Density-matrix conditions for a seven-site cluster with 13 bonds in the extended Hubbard model

The seven sites have one orbital each, and the 13 bonds are 1–2–3–4–5–6, 1–3, 1–4, 1–5, 2–4, 2–5, 3–5, 4–6 and 5–7. The Hamiltonian is H = −t Σ hᵢⱼ + U Σ nᵢ↑nᵢ↓ + V Σ (nᵢ − 1)(nⱼ − 1), where hᵢⱼ = Σσ (c†ᵢσ cⱼσ + h.c.) hops along a bond. Here t = 1, U = 8 and V = 2 on the bonds, so energies are in units of t.

We bound E₀, the lowest energy of this finite lattice model with five electrons and any spin, by minimizing ⟨H⟩ under conditions that every two-electron density matrix obeys. The dual solutions are verified in interval arithmetic.

Bounds are rounded outwards (lower ones down, upper ones up). Gaps, gains and their percentages come from the printed numbers, and those marked ≤ are rounded up.

The one-electron levels are −4.253, −0.682, −0.278, 1 (twice), 1.287 and 1.927, so five free electrons leave an open shell, with one in the orbital at −0.278. The best determinant found gives E₀ ≤ −5.026 and a Lanczos vector of spin 1/2 over 735 determinants gives E₀ ≤ −6.119, a correlation energy of 1.093.

Averaged over spin rotations and the six permutations of the sites that preserve H, the one- and two-electron density matrices have 244 distinct entries, which fix ⟨H⟩ and are tied by ⟨Σnᵢ⟩ = 5 and ⟨c†c(Σnᵢ − 5)⟩ = 0. Condition D asks for ⟨A†A⟩ ≥ 0 for every combination A of products cc, which gives blocks of 28 singlet and 21 triplet pairs. Alone, it lets all 10 electron pairs take the ground state of two electrons with the one-body terms divided by 4, after the products of charges are expanded. That energy is at least −4.5984 for a singlet and −4.1294 for a triplet, so E₀ ≥ 26 + 10×(−4.5984) = −19.9840. This puts 4.23 electrons in one orbital.

Q does the same for c†c†, and G for c†c less a constant, with 49 charge and 49 spin operators. T1 and T2 ask for ⟨A†A + AA†⟩ ≥ 0 with A made of ccc or of c†cc, in which three-electron terms cancel; T2 has 343 spin-½ and 147 spin-3/2 operators. Symmetry splits the blocks further.

conditions | largest block | seconds | E₀ ≥ | gap/correlation energy
DQ | 22 | 0.07 | −9.262 | 288%
DG | 37 | 0.1 | −6.623 | 46%
DQG | 37 | 0.1 | −6.567 | 41%
DQG + T1 | 76 | 0.3 | −6.446 | 30%
DQG + T2 terms within a bond | 63 | 0.2 | −6.566 | 41%
DQG + T2 terms on any two sites | 99 | 0.4 | −6.525 | 37%
DQG + T1 + T2 | 234 | 3.5 | −6.296 | 16%
DQG at Sᶻ = ½, without the spin average | 73 | 0.8 | −6.403 | 26%

The optima found violate the missing conditions by these lowest eigenvalues, for A with a unit vector of coefficients over distinct products of spin orbitals.

optimum | Q (singlet, triplet) | G (charge, spin) | T1 (spin ½, 3/2) | T2 (spin ½, 3/2)
D | −1.4, −1.4 | −2.0, −6.3 | −1.5, −1.5 | −6.3, −6.3
DQ | imposed | −0.83, −0.45 | −0.41, −0.14 | −0.84, −0.66
DG | −0.10, ≥ 0 | imposed | −0.13, −0.014 | −0.18, −0.039
DQG | imposed | imposed | −0.038, −0.013 | −0.052, −0.037
DQG + T1 | imposed | imposed | imposed | −0.026, −0.024

A most violated T2 operator at the DQG optimum has 2%, 56% and 42% of its weight on one, two and three sites. Of the 0.271 that T1 and T2 gain together, T1 alone brings 45% and T2 within bonds 0.4%. Taking one block out of DQG lowers its unrounded bound by 2.237 for G's charge block, 1.828 for D's singlets, 0.436 for G's spin block, 0.056 for Q's singlets and 0.026 for D's triplets, and by under 0.001 for Q's triplets. Some of the uncertified optimal moments compare with the symmetry-averaged trial state's as follows.

moment | DQ | DQG | all five | trial state
⟨n₁⟩ | 0.612 | 0.640 | 0.640 | 0.625
⟨n₄⟩ | 0.886 | 0.865 | 0.883 | 0.935
⟨n₅⟩ | 0.833 | 0.958 | 0.976 | 0.998
⟨n₆⟩ | 0.902 | 0.630 | 0.595 | 0.542
⟨n₇⟩ | 0.543 | 0.627 | 0.626 | 0.650
⟨n₁↑n₁↓⟩ | 0.003 | 0.020 | 0.024 | 0.029
⟨n₄↑n₄↓⟩ | 0.015 | 0.041 | 0.052 | 0.066
⟨n₅↑n₅↓⟩ | 0.017 | 0.105 | 0.136 | 0.163
⟨n₆↑n₆↓⟩ | 0.001 | 0.009 | 0.011 | 0.015
⟨n₇↑n₇↓⟩ | 0.001 | 0.004 | 0.005 | 0.007
⟨h₁₂⟩ | 0.649 | 0.980 | 0.986 | 1.084
⟨h₁₄⟩ | 0.420 | 0.360 | 0.354 | 0.266
⟨h₁₅⟩ | 0.612 | 0.288 | 0.284 | 0.248
⟨h₄₅⟩ | 0.198 | 0.530 | 0.508 | 0.530
⟨h₄₆⟩ | 0.214 | 0.862 | 0.761 | 0.808
⟨S₁·S₂⟩ | −0.092 | −0.190 | −0.185 | −0.196
⟨S₁·S₄⟩ | −0.074 | −0.038 | −0.030 | −0.005
⟨S₁·S₅⟩ | −0.179 | −0.020 | −0.018 | −0.005
⟨S₄·S₅⟩ | 0.008 | −0.093 | −0.063 | −0.062
natural occupation 2 | 0.963 | 1.629 | 1.631 | 1.740
natural occupation 3 | 0.887 | 0.918 | 0.898 | 0.974
natural occupation 4 | 0.575 | 0.155 | 0.174 | 0.151

As the electron number N varies, the first three rungs give these lower bounds.

N | best determinant | trial spin | E₀ ≤ | DQ | DG | DQG | last gap/correlation energy
2 | 1.64566 | 0 | 1.16637 | 1.16636 | 1.16636 | 1.16636 | ≤0.01%
3 | −3.176 | 1/2 | −3.634 | −3.970 | −3.760 | −3.714 | 17%
4 | −4.921 | 0 | −5.532 | −7.024 | −5.868 | −5.819 | 47%
5 | −5.026 | 1/2 | −6.119 | −9.262 | −6.623 | −6.567 | 41%
6 | −4.511 | 1 | −5.276 | −11.060 | −6.243 | −6.202 | 121%
7 | −2.740 | 1/2 | −3.321 | −9.875 | −3.946 | −3.833 | 88%